A moment bootstrap for the site-dependent Hubbard model on the body-centred cubic lattice at n = 1

Spin-½ electrons move on an infinite three-dimensional lattice with sites A and B in each cell. Each cell's bonds, with the far end's cell offset in brackets, are A–B, B–A(1,0,0), B–A(0,1,0), B–A(0,0,1), B–A(1,1,0), B–A(1,0,1), B–A(0,1,1), B–A(1,1,1). Each site has eight bonds.

  H = −Σ_bonds t T_ij + Σ_sites (U/2) q_i²,

with T_ij = Σ_σ (c†_iσ c_jσ + h.c.) and q_i = n_i − 1. Here t = 1; U = 8 on A; U = −2 on B. There is n = 1 electron per site, and e is the ground-state energy per site. Which families of operators raise the lower bound on e most?

Bounds on e are rounded outwards (lower ones down, upper ones up). Gaps and percentages come from the rounded bounds.

For any operators O_a, the matrix ⟨O_a† O_b⟩ is positive semidefinite. The expectation values (moments) of a ground state averaged over the symmetries of H, particle–hole included, obey this. So the least energy of all symmetric moments that do, and that have the given density, is a lower bound, which a sum of squares certifies. Sites are named by position, so B100 is site B of cell (1,0,0). The equations of motion
  [c↑(A111), H] = −[c↑(B000) + c↑(B001) + c↑(B010) + c↑(B011) + c↑(B100) + c↑(B101) + c↑(B110) + c↑(B111)] + 8(n↓(A111) − ½) c↑(A111),
  [c↑(B000), H] = −[c↑(A000) + c↑(A001) + c↑(A010) + c↑(A011) + c↑(A100) + c↑(A101) + c↑(A110) + c↑(A111)] − 2(n↓(B000) − ½) c↑(B000)
suggest which O to try.

Positive density matrices on single bonds, kept throughout, give e ≥ −7.2851. At that optimum the amplitudes g = ⟨c†_i↑ c_j↑⟩ around site A have Σg² = 8 × 0.49782² ≈ 1.983, above Pauli's limit ⟨n↑⟩(1 − ⟨n↑⟩) = 0.500 × 0.500 ≈ 0.250. Operators are taken from windows: those of radius 0 and 1, counted in bonds, around the sites B000 B001 B010 A011 B100 A101 A110 A111 hold 8 and 40 sites. Taking as O every c_i and c†_i in the largest window gives −2.6552. That optimum has Σg² = 8 × 0.14815² ≈ 0.176. The site is empty, spin up, spin down or doubly occupied with probabilities 0.0356, 0.4644, 0.4644 and 0.0356, for which Cauchy–Schwarz allows 0.4644(√0.0356 + √0.0356)² ≈ 0.066, so no state has these moments. Adding b_iσ = (2n_i,−σ − 1)c_iσ gives −2.0041.

Upper bounds come from trial states. Uncorrelated sites, filled at random so as to minimize just the on-site terms, have energy −0.5. A BCS state (on-site pair amplitudes up to 0.25, local spins up to 0.34, a net spin of 0.12 per site) gives e ≤ −1.4960. Separate rods holding 9/16 of the bonds, in matrix-product states of bond dimension 50, give e ≤ −1.1117. A gap is the distance from a lower bound to −1.4960, relative to the energy −0.5 + 1.4960 = 0.9960 gained over the uncorrelated sites.

Each round now tries every remaining family and keeps the best. One-site operators fill the window of radius 1, and the others that of radius 0, which has 13 bonds. Here a pair i, j is a bond; a triple i, j, k is any three connected sites; l is two bonds from i; S is the spin. Adjoints and all spin components are included. The 4-site ρ is the density matrix of the sites B000 A001 B001 A011. A ground state also has ⟨[H, O]⟩ = 0, which is tried for number-conserving O of low degree whose equation needs no new moments. Trials above a size limit were skipped. Each entry is the rise of the rounded lower bound, in percent of the distance 0.5081 from −2.0041 to the upper bound, and 0 stands for anything under 0.05.
family | new moments at first | round 1 | round 2 | round 3 | round 4 | round 5 | round 6
{n_i, n_i², S_i, c†_i c_j} | 133 | 0 | 0 | 0 | 0 | 0 | 0
{c_i c_i, c_i c_j} | 46 | 0 | 0 | 0 | 0 | 0 | 0
q_i c_j | 72 | 0.9 | 0.8 | 0.2 | kept | kept | kept
S_i c_j | 84 | 2.6 | 2.7 | kept | kept | kept | kept
c†_i c_j c_j | 72 | 0.7 | 0.6 | 0.1 | 0.9 | kept | kept
S_i S_j | 29 | 0 | 0 | 0 | 0 | 0 | 0
{c†_i b_j, b†_i b_j} | 163 | 0 | 0 | 0 | 0 | 0 | 0
c†_i c_j c_k | 834 | 0.1 | not tried | not tried | not tried | not tried | not tried
S_i c_l | 116 | 3.2 | kept | kept | kept | kept | kept
4-site ρ | 156 | 0 | 0 | 0.1 | 0.1 | 0.1 | 0.1
⟨[H, O]⟩ = 0 | 0 | no equations | no equations | no equations | no equations | 0.3 | kept
Once q_i c_j is in, the gain from c†_i c_j c_j grows from 0.1% to 0.9%.

In the ladder each row adds to those above it. The last columns are some uncertified means at one optimum. Sums and limits use their unrounded values.
added | moments | largest matrix | seconds for this solve alone | lower bound | gap | q_i² on A | q_i² on B | T_ij | S_i·S_j | Σg² | its Cauchy–Schwarz limit
bonds only | 8 | 4 | <0.1 | −7.2851 | 581% | 0.453 | 0.453 | 1.991 | −0.410 | 1.983 | 0.248
c_i | 14 | 40 | <0.1 | −2.6552 | 116% | 0.071 | 0.854 | 0.593 | −0.080 | 0.176 | 0.066
b_i | 36 | 80 | <0.1 | −2.0041 | 51% | 0.230 | 0.770 | 0.520 | −0.026 | 0.135 | 0.177
S_i c_l | 152 | 104 | 0.2 | −1.9878 | 49% | 0.241 | 0.764 | 0.522 | −0.027 | 0.136 | 0.183
S_i c_j | 243 | 130 | 0.4 | −1.9743 | 48% | 0.248 | 0.741 | 0.525 | −0.036 | 0.138 | 0.186
q_i c_j | 359 | 156 | 0.6 | −1.9735 | 48% | 0.248 | 0.740 | 0.525 | −0.035 | 0.138 | 0.186
c†_i c_j c_j | 499 | 182 | 1 | −1.9688 | 47% | 0.250 | 0.733 | 0.526 | −0.036 | 0.138 | 0.188
⟨[H, O]⟩ = 0 | 499 | 182 | 0.8 | −1.9674 | 47% | 0.251 | 0.733 | 0.526 | −0.037 | 0.138 | 0.188
4-site ρ | 619 | 182 | 1 | −1.9669 | 47% | 0.250 | 0.732 | 0.525 | −0.037 | 0.138 | 0.188
all the others at once | 2133 | 362 | 30 | −1.9633 | 47% | 0.249 | 0.729 | 0.524 | −0.035 | 0.137 | 0.187
A spin with eight neighbours has Σ_j S_i·S_j ≥ −2.5. In the row 'bonds only', site A holds a spin with probability 0.546, which allows −1.365, yet the sum is −3.280. The later rows respect this to 0.01 at that site.

From the bound −1.9669 after round 6, leaving out c_i costs 1.0870; b_i costs 0.4989; S_i c_l costs 0.0178; c†_i c_j c_j costs 0.0062; S_i c_j costs 0.0061; q_i c_j costs 0.0059; ⟨[H, O]⟩ = 0 costs 0.0016; 4-site ρ costs 0.0005.

The gap 0.4673 of the best bound splits among the terms of H by the difference of their uncertified means:
term | coefficient per site | mean in the bound | in the best trial state | part of the gap
q_i² on A | 2 | 0.2493 | 0.2753 | 0.052
q_i² on B | −0.5 | 0.7293 | 0.6085 | 0.060
T_ij | −4 | 0.5243 | 0.4356 | 0.355

Result: −1.9633 ≤ e ≤ −1.4960, a gap of 47%.